The ground-state spin of Fe₁₄ as a triakis octahedron

All 14 sites are Fe³⁺ (s = 5/2). H = Σ J Sᵢ·Sⱼ over 36 bonds (model values, cm⁻¹):
J = 20 on the path 1–2–…–13, 1–4, 1–12, 2–4, 2–6, 2–7, 2–8, 2–12, 2–14, 3–6, 4–6, 4–10, 4–12, 4–13, 5–10, 6–8, 6–9, 6–10, 8–10, 8–11, 8–12, 8–14, 10–12, 10–13, 12–14
Without diagonalizing, which total spin from 0 to 35 has the least energy E(S)? M is the total Sᶻ.

Bounds are rounded outwards (lower ones down, upper ones up). Differences and the percentage come from the printed bounds.

Lieb–Mattis fails on the loop 1–2–4–1, with its 3 antiferromagnetic bonds. A best collinear state turns 2, 4, 8, 10 down and frustrates 12 bonds, for an energy −4500 + 2×1500 = −1500 and |M| = 15. Others tie with it at |M| = 0, 5 and 10.

S(A) sums the spins on the sites A, and a ⊗ b → c gives the sizes of two spins and of their sum. In a coupled state Sᵢ acts as gᵢS(A) (projection theorem), with g = 1 at first. Joining A to B adds the energy K times the product S(A)·S(B), where K = Σ J gᵢgⱼ over the bonds between them:
  Align S(1,3,5,13) to 10: g = 1/4.
  Align S(2,10) to 5: g = 1/2.
  Align S(6,12) to 5: g = 1/2.
  Align S(7,9,11,14) to 10: g = 1/4.
  S(7,9,11,14) with S₈, 10 ⊗ 5/2 → 15/2: product (63.75 − 110 − 8.75)/2 = −27.5, K = 4×20×(1/4) = 20, energy −550; g scales by (110 − 27.5)/63.75 = 22/17 and −5/17.
  S(1,3,5,13) with S₄, 10 ⊗ 5/2 → 15/2: product (63.75 − 110 − 8.75)/2 = −27.5, K = 4×20×(1/4) = 20, energy −550; g scales by (110 − 27.5)/63.75 = 22/17 and −5/17.
  S(1,3,4,5,13) with S(7,8,9,11,14), 15/2 ⊗ 15/2 → 15: product (240 − 63.75 − 63.75)/2 = 56.25, K = 0, energy 0; g scales by 1/2 and 1/2.
  S(2,10) with S(6,12), 5 ⊗ 5 → 5: product (30 − 30 − 30)/2 = −15, K = 4×20×(1/2)×(1/2) = 20, energy −300; g scales by 1/2 and 1/2.
  S(1,3,4,5,7,8,9,11,13,14) with S(2,6,10,12), 15 ⊗ 5 → 10: product (110 − 240 − 30)/2 = −80, K = 16×20×(11/68)×(1/4) + 8×20×(−5/34)×(1/4) = 120/17, energy −9600/17.
So min E ≤ −2×550 − 300 − 9600/17 = −33400/17, with S = 10. A matrix-product state certifies E(9) ≤ −2053.6. Any sector with a lower bound above that is out.

Split H − 216M into solvable pieces and their symmetry images, whose minima add up to a lower bound. M′ is a piece's own M:
  4 S₂·S(1,7) − 20M′ is least at 5/2 ⊗ 5 → 9/2: 4×(−7) − 20×(9/2) = −118 [12 images]
  2 S₂·S(1,3,7) − 14M′ is least at 5/2 ⊗ 15/2 → 6: 2×(−15.25) − 14×6 = −114.5 [24 images]
  5 S(1,2,4,12)² − 30M′ is least at spin 2: 5×6 − 30×2 = −30 [8 images]
Bonds in several pieces get their full J: 10 + 4 + 3×2 = 20 on 1–2; 2×10 = 20 on 2–4 (and bonds equivalent by symmetry). The pieces' fields total 30 + 3×20 + 9×14 = 216 on 1, 3, 5, 7, 9, 11, 13, 14; 4×30 + 2×20 + 4×14 = 216 on 2, 4, 6, 8, 10, 12. Subtract the squares' s(s+1) terms, 1400. The sum is −12×118 − 24×114.5 − 8×30 − 1400 = −5804, so at M = S, E(S) ≥ −5804 + 216S. That reaches −2053.6 at S ≈ 17.36, and excludes S ≥ 18.

A moment bound minimizes ⟨H⟩ requiring only ⟨O†O⟩ ≥ 0 for spin polynomials O of a given degree (at degree 3, scalars and vectors on connected sites), and that S² acts as S(S+1) in the moments used. Optimality adds two facts about a sector's lowest state: ⟨[H, Sᵢ·Sⱼ×Sₖ]⟩ = 0, and ⟨[O, [H, O]]⟩ ≥ 0 for O = Σ c Sᵢ·Sⱼ. Certified bounds on E(S) (costs are for S = 9), with a dash where one wasn't run:
S | multiplets | degree 1 (7 moments, <0.1 s) ≥ | degree 2 (145, 0.1 s) ≥ | + optimality (145, 0.3 s) ≥ | + degree 3 (1394, 10 s) ≥ | trial ≤
0 | 5.6×10⁷ | −2424.9 | −2054.1 | −2047.0 | – | –
1 | 1.7×10⁸ | −2426.6 | −2058.3 | −2051.0 | – | –
2 | 2.6×10⁸ | −2429.7 | −2068.5 | −2059.2 | – | –
3 | 3.4×10⁸ | −2434.2 | −2082.1 | −2071.3 | – | −1963.1
4 | 4.0×10⁸ | −2439.4 | −2097.8 | −2086.5 | – | −1970.6
5 | 4.4×10⁸ | −2444.7 | −2113.5 | −2102.6 | −2069.2 | −2009.0
6 | 4.5×10⁸ | −2448.8 | −2125.7 | −2115.9 | −2082.4 | −2031.2
7 | 4.4×10⁸ | −2450.1 | −2131.7 | −2122.3 | −2089.5 | −2046.6
8 | 4.2×10⁸ | −2450.1 | −2130.2 | −2120.6 | −2089.0 | −2051.7
9 | 3.8×10⁸ | −2450.1 | −2119.5 | −2110.5 | −2080.2 | −2053.6
10 | 3.3×10⁸ | −2450.1 | −2097.8 | −2090.2 | −2061.3 | −2040.4
11 | 2.8×10⁸ | −2450.1 | −2062.8 | −2056.3 | −2029.7 | –
12 | 2.3×10⁸ | −2445.7 | −2012.1 | – | – | –
13 | 1.8×10⁸ | −2422.5 | −1944.7 | – | – | –
14 | 1.4×10⁸ | −2379.3 | −1859.7 | – | – | –
15 | 1.0×10⁸ | −2316.1 | −1756.6 | – | – | –
16 | 7.3×10⁷ | −2232.9 | −1635.0 | – | – | –
17 | 5.0×10⁷ | −2129.6 | −1494.5 | – | – | –
The spins not listed are already excluded.

Degree 1 removes none; degree 2 removes S = 12 to 17; optimality removes S = 0 and 1; degree 3 removes S = 11. E(9) is enclosed to 26.6 cm⁻¹ (1.3% of 2053.6). The bounds don't decide among S = 2 to 10. The trial energy for S = 8 is 1.9 cm⁻¹ above that for 9, and E(8) is enclosed to 37.3.

Uncertified mean ⟨Sᶻᵢ⟩ at M = S = 9 in the last relaxation (trial state in brackets): 2.09 (2.17) on {1,3,5,7,9,11,13,14}, −1.29 (−1.39) on {2,4,6,8,10,12}. Over all sites they add up to M, apart from rounding.